11 repelling beads joined by 15 springs

Classical beads a to k move in three dimensions. Each of the springs ab, ae, bc, bd, cd, cf, ck, de, fg, fj, fk, gh, gj, hi, ij has the energy r²/2, and each of the 55 pairs of beads adds 1/r, r being their distance. Springs can cross. Enclose the lowest energy E₀.

Bounds are rounded outwards (lower ones down, upper ones up), the best c down, and energies in other dimensions up. Unless stated otherwise, gaps come from the printed bounds.

For any w > 0, 1/r ≥ m(w) − wr²/2 with m = (3/2)w^(1/3), and equality at w = 1/r³. Giving each pair a weight w leaves Σ m(w) plus a quadratic form in the positions, with the matrix Ω = L − L(w), where L is the springs' graph Laplacian and L(w) that of the weights. So Ω ⪰ 0 proves E₀ ≥ Σ m(w).

Equal weights. The degrees are 2, 3, 4, 3, 2, 4, 3, 2, 2, 3, 2, and det(λ − L) = λ(λ − 1)(λ² − 7λ + 11)³(λ³ − 8λ² + 14λ − 3). Its lowest nonzero root, 0.24847, must cover the eigenvalue 11w of L(w), so w = 0.02258 (rounded down) and E₀ ≥ 23.31.

Paths. There are 15, 16, 12, 8, 4 pairs at graph distances D = 1, 2, 3, 4, 5. Try w = c/D³. By Cauchy–Schwarz a pair's r² is at most D times the sum of r² along a shortest path, so it loads each spring there by c/D², shared equally among such paths. The loads, divided by c, are
cf: 1 + 4/4 + 8/9 + 8/16 + 4/25 = 3.5489
bc cd fg fj: 1 + 3/4 + 4/9 + 4/16 + 2/25 = 2.5244
ab de gh ij: 1 + 2/4 + 2/9 + 2/16 + 2/25 = 1.9272
ck fk: 1 + 2/4 + 2/9 = 1.7222
ae bd gj hi: 1 + 1/4 = 1.25
Loads up to 1 keep Ω ⪰ 0, so c ≈ 0.2818. The unrounded c gives m ≈ 0.9834, 0.4917, 0.3278, 0.2458, 0.1967 and E₀ ≥ 29.30. Testing Ω directly allows c = 0.4012, for 32.96.

Free weights. E is convex in the Gram matrix of the beads, so its minimum in 10 dimensions is easy to find, and its unrounded distances give the best w, here rounded down.
pairs | D | r | w | m | r in 3D
ab de gh ij | 1 | 1.274 | 0.484 | 1.17771 | 1.27
ae hi | 1 | 1.098 | 0.755 | 1.36586 | 1.10
bc cd fg fj | 1 | 1.389 | 0.373 | 1.07976 | 1.39
bd gj | 1 | 1.005 | 0.984 | 1.49196 | 1.00
cf | 1 | 1.744 | 0.188 | 0.85930 | 1.74
ck fk | 1 | 1.103 | 0.744 | 1.35920 | 1.10
ac ce fh fi | 2 | 2.625 | 0.0552 | 0.57113 | 2.63
ad be gi hj | 2 | 1.651 | 0.222 | 0.90826 | 1.65
bf cg cj df | 2 | 3.072 | 0.0344 | 0.48784 | 3.07
bk dk gk jk | 2 | 2.373 | 0.0748 | 0.63201 | 2.37
af ch ci ef | 3 | 4.337 | 0.0122 | 0.34531 | 4.34
ak ek hk ik | 3 | 3.607 | 0.0213 | 0.41580 | 3.61
bg bj dg dj | 3 | 4.365 | 0.012 | 0.34341 | 4.31–4.42
ag aj bh bi dh di eg ej | 4 | 5.621 | 0.00563 | 0.26685 | 5.57–5.67
ah ai eh ei | 5 | 6.876 | 0.00307 | 0.21801 | 6.83–6.92
Ω has the diagonal 0.433, 0.793, 2.118, 0.793, 0.433, 2.118, 0.793, 0.433, 0.433, 0.793, 0.128, and exact elimination finds only the positive pivots 0.433, 0.177, 0.337, 0.280, 0.007, 0.405, 0.421, 0.003, 0.03, 0.001. So E₀ ≥ 36.145. Weights of 14 digits (<0.01 s) give 36.16032, and with the best of 150 descents in 3D,
36.16032 ≤ E₀ ≤ 36.16077.

Relative to the upper bound, the gap is 36% with equal weights, 19% with paths, 8.9% with the best c and 0.0012% with free weights. The relaxed optimum spans 4 dimensions (numerically), with Σx² = 66.7, 1.11, 1.11, 0.878 along its principal axes. The trial has Σx² = 66.8, 2.22, 0.877. Of the gap, from unrounded values, under 0.1% is the quadratic form Ω, and the tangents lose over 99.9%, led by the rows of bg (54.9%), ag (37.0%) and ah (8.1%). The best energies found in 1D (40.0653) and in 2D (36.1696) obey the same bound.